Counting the levels of LiH³⁺ under −0.28125 at R = 8

An electron in ℝ³ has H = −½Δ − 3/r_A − 1/r_B in atomic units, with A and B fixed 8 apart. How many states, not counting spin, lie below E = −0.28125?

Intervals for energies are rounded outwards (lower ends down, upper ends up). The percentage comes from the printed numbers.

The united atom, of charge 4, has n < 16/3 there, or 1 + 4 + 9 + 16 + 25 = 55 states. The classical phase space holds 43.7. None of this is a proof.

With ξ = (r_A+r_B)/8, η = (r_B−r_A)/8 and axial angular momentum ±m, 2r_Ar_B(H + 0.28125) splits into
X = −∂(ξ²−1)∂ + m²/(ξ²−1) + 9(ξ²−1) − 32ξ and Y = −∂(1−η²)∂ + m²/(1−η²) + 9(1−η²) − 16η.
Its positive prefactor keeps the number of negative directions, so each pair of eigenvalues with αᵢ + βⱼ < 0 is one level under −0.28125, whose united-atom name has l = j+m and n = i+l+1. On Laguerre and Legendre series X and Y are diagonal plus squares. Dropping all squares gives αᵢ ≥ 6(2i+m+1) − m²/4 − 496/9 and βⱼ ≥ l(l+1) − 16. Keeping the squares among the first N and L coefficients raises these floors, and setting the other coefficients to zero gives ceilings. That brackets the number of levels at each m:
N | L | m=0 | m=1 | m=2 | m=3 | m≥4 | states | time
0 | 0 | 0–32 | 0–24 | 0–17 | 0–10 | 0–7 | 0–148 | 1 ms
2 | 3 | 6–27 | 5–20 | 3–12 | 1–5 | 0–1 | 24–103 | 7 ms
3 | 5 | 11–22 | 8–11 | 4–5 | 2 | 0 | 39–58 | 8 ms
4 | 7 | 13–16 | 8 | 4 | 2 | 0 | 41–44 | 10 ms
5 | 9 | 14 | 8 | 4 | 2 | 0 | 42 | 10 ms

Here are the eigenvalues, each certified to a unit in its last place, and the last β with which each α has a negative sum. All of them grow with m, so the first empty m ends the list.
m = 0: α = −33.556, −26.032, −14.891, −0.496, 16.505, …; β = −8.540, 5.016, 14.436, 19.058, 26.027, 35.544, …. −33.556 pairs up to 26.027 (1sσ to 5gσ); −26.032 pairs up to 26.027 (2sσ to 6gσ); −14.891 pairs up to 14.436 (3sσ to 5dσ); −0.496 pairs up to −8.540 (4sσ).
m = 1: α = −32.1, −21.7, −8.6, 7.2, …; β = −0.9, 11.1, 19.0, 26.1, 35.6, …. −32.1 pairs up to 26.1 (2pπ to 5gπ); −21.7 pairs up to 19.0 (3pπ to 5fπ); −8.6 pairs up to −0.9 (4pπ).
m = 2: α = −29.8, −17.3, −2.5, …; β = 7.2, 17.8, 26.3, 35.8, …. −29.8 pairs up to 26.3 (3dδ to 5gδ); −17.3 pairs up to 7.2 (4dδ).
m = 3: α = −27.1, −12.9, …; β = 15.8, 26.1, 36.1, …. −27.1 pairs up to 26.1 (4fφ, 5gφ).
m = 4: α = −24.2, …; β = 25.4, …. No sum is negative.
That makes exactly 14 + 2×(8 + 4 + 2) = 42 states.

Compared with the united atom, 6gσ has sunk below −0.28125 while 5sσ, 5pσ, 5pπ, 5dπ, 5dδ, 5fδ, 5fφ and 5gγ have risen above −0.28125. The last level in is 6gσ, in [−0.281312, −0.281311], and the first out is 5fδ, in [−0.277659, −0.277658]. Phase space was 4.0% too high.

At R = 4, X's last terms become 2.25(ξ²−1) − 16ξ, and Y's 2.25(1−η²) − 8η.
m = 0: α = −25.68, −18.08, −12.09, −4.03, 6.34, …; β = −3.70, 3.87, 8.57, 13.80, 21.52, 31.39, …. −25.68 pairs up to 21.52 (1sσ to 5gσ); −18.08 pairs up to 13.80 (2sσ to 5fσ); −12.09 pairs up to 8.57 (3sσ to 5dσ); −4.03 pairs up to 3.87 (4sσ, 5pσ).
m = 1: α = −25.5, −17.1, −9.1, 0.4, …; β = 1.0, 7.7, 13.7, 21.5, 31.4, …. −25.5 pairs up to 21.5 (2pπ to 5gπ); −17.1 pairs up to 13.7 (3pπ to 5fπ); −9.1 pairs up to 7.7 (4pπ, 5dπ).
m = 2: α = −25.03, −15.73, −6.27, …; β = 6.37, 13.50, 21.52, 31.44, …. −25.03 pairs up to 21.52 (3dδ to 5gδ); −15.73 pairs up to 13.50 (4dδ, 5fδ).
m = 3: α = −24.3, −14.1, −3.4, …; β = 13.1, 21.5, 31.5, …. −24.3 pairs up to 21.5 (4fφ, 5gφ); −14.1 pairs up to 13.1 (5fφ).
m = 4: α = −23.4, −12.3, …; β = 21.4, 31.6, …. −23.4 pairs up to 21.4 (5gγ).
m = 5: α = −22.4, …; β = 31.7, …. No sum is negative.
That makes exactly 14 + 2×(9 + 5 + 3 + 1) = 50 states. From R = 8, the list gains 5gγ, 5fφ, 5fδ, 5dπ and 5pσ but loses 6gσ.

At R = 16, X's last terms become 36(ξ²−1) − 64ξ, and Y's 36(1−η²) − 32η.
m = 0: α = −57.4, −39.9, −17.5, 8.6, 37.9, …; β = −18.4, 7.0, 28.4, 39.1, 43.9, 52.6, 63.3, …. −57.4 pairs up to 52.6 (1sσ to 6hσ); −39.9 pairs up to 39.1 (2sσ to 5fσ); −17.5 pairs up to 7.0 (3sσ, 4pσ); 8.6 pairs up to −18.4 (4sσ).
m = 1: α = −50.1, −29.8, −5.4, 22.4, …; β = −4.8, 18.8, 37.5, 45.6, 52.8, …. −50.1 pairs up to 45.6 (2pπ to 5gπ); −29.8 pairs up to 18.8 (3pπ, 4dπ); −5.4 pairs up to −4.8 (4pπ).
m = 2: α = −42.4, −19.7, 6.6, …; β = 9.1, 30.7, 46.4, …. −42.4 pairs up to 30.7 (3dδ, 4fδ); −19.7 pairs up to 9.1 (4dδ).
m = 3: α = −34.3, −9.4, …; β = 23.1, 42.7, …. −34.3 pairs up to 23.1 (4fφ).
m = 4: α = −25.9, …; β = 37.5, …. No sum is negative.
That makes exactly 13 + 2×(7 + 3 + 1) = 35 states. From R = 8, the list gains 6hσ but loses 5gφ, 5gδ, 5fπ, 5dσ and 6gσ.